Ground state of 32 particles with the Yukawa repulsion exp(−3r)/r in a hard-walled disc

32 identical classical particles are confined to the disc ρ ≤ 1 in 2 dimensions. Each of the 496 pairs adds v = exp(−3r)/r, with r the straight-line distance. Enclose the lowest energy E₀ over all configurations.

Bounds, including the cost of any other n, are rounded outwards (lower ones down, upper ones up). Gaps come from the printed bounds.

The tangent in r² at r = 1.44 gives v ≥ 0.033803 − 0.011848r² (rounded outwards). All points lie in a ball of squared radius 1, so Σ_pairs r² ≤ 1024, and E₀ ≥ 4.6. A regular 32-gon at ρ = 1 has the distances 0.196, 0.39, 0.581, 0.765, 0.943, 1.111, 1.269, 1.414, 1.546, 1.663, 1.764, 1.848, 1.914, 1.962, 1.99, 2. Unrounded, they give v = 2.833, 0.7950, 0.3018, 0.1315, 0.06270, 0.03210, 0.01752, 0.01016, 0.006259, 0.004097, 0.002854, 0.002118, 0.001677, 0.001418, 0.001282, 0.001239, so E₀ ≤ 134.6.

The best of 600 numerical descents (one mirror line), with its particles grouped by ρ, and with distances and energies from the unrounded positions:
particles | ρ | azimuths φ (°) | nearest r | Σv within
3 | 0.235 | 108 228 348 | 0.406 | 2.1782
9 | 0.58 to 0.62 | 9 48 87 129 168 207 249 288 327 | 0.39 to 0.4 | 8.0201
20 | 1 | 0 18 36 54 72 90 108 126 144 162 180 198 216 234 252 270 288 306 324 342 | 0.31 | 32.4527
Pairs between rows add 9.0661 (1 with 2), 3.5532 (1 with 3), 25.0428 (2 with 3). The total, verified and rounded up, gives E₀ ≤ 80.314.

Let K(x, x′) = Σ_m K_m(ρ, ρ′) cos m(φ − φ′). If each K_m is a positive semidefinite form in a few functions of ρ, then Σ_ij K, with i = j included, is a sum of squares. Subtracting it and sharing the one-body terms among the pairs gives E₀ ≥ 496 min [v − 2K(x, x′) + W(x) + W(x′)] with W = −K(x, x)/31. With functions adapted to the trial configuration above, a semidefinite program picks K at sampled positions, and the minimum is then bounded rigorously on small cells that cover all positions. Its dual, the relaxed optimum, is a pair distribution that no configuration need have. The table gives its (uncertified) particle count and mean ρ in zones cut midway between the rows above. Gaps are relative to 32a|v′(a)| = 77.9, with a = 0.312 the median nearest distance.
functions for m = 0, 1, … | relaxed optimum | lower bound | gap | seconds
4 2 2 1 1 1 | 3.6 at 0.37, 1.48 at 0.45, 26.92 at 1 | 47.9 | 42% | 5.3
5 3 3 2 2 2 1 1 1 | 1.52 at 0.24, 6.31 at 0.5, 24.17 at 1 | 67.5 | 16% | 6.4
7 5 4 4 3 3 3 2 2 2 1 1 1 1 | 2.63 at 0.23, 8.06 at 0.58, 21.31 at 1 | 78.43 | 2.4% | 7.5
9 7 7 6 6 5 5 4 4 4 3 3 3 2 2 1 1 1 1 1 | 3 at 0.24, 8.82 at 0.6, 20.18 at 1 | 80.206 | 0.14% | 14
11 9 9 8 8 8 7 7 6 6 5 5 4 4 4 3 3 3 2 2 2 1 1 1 1 1 | 3 at 0.24, 8.85 at 0.6, 20.15 at 1 | 80.223 | 0.12% | 24

A harmonic costs nothing on a thin ring where its own sum vanishes. On the trial's largest row, the unrounded angles give Σ_ij cos m(φ − φ′) = 3×10⁻⁷, 8×10⁻⁵, 0.01, 2×10⁻⁸, 4×10⁻⁵, 0.01, 1×10⁻⁹, 7×10⁻⁵, 0.02, 2×10⁻⁸, 0.03, 8×10⁻⁵, 7×10⁻⁷, 0.02 for m = 1 to 14. Most of the best kernel's gap of 0.091 is lost in passing from sampled positions to whole cells.

The number n of particles with ρ < 0.8125 is 12 in the trial and 11.85 in the best kernel's relaxed optimum. Once n is fixed, pairs with two, one or no particles there can have separate minima. For n = 12 a new kernel gives 66 × 0.168575 + 240 × 0.162265 + 190 × 0.158803 ≥ 80.242. One more kernel is made for n = 0 to 11 together and one for n = 13 to 32 together (84 s in all), and each n takes the best bound from any kernel, the earlier ones included:
n | E, at least
0 to 9 | 81.300
10 | 80.882
11 | 80.432
12 | 80.242
13 | 80.715
14 | 81.418
15 to 32 | 82.134
Every ground state thus has n = 12, and any other n costs at least 0.11 more. In all, 80.242 ≤ E₀ ≤ 80.314, a gap of 0.092% against the tangent's 97%.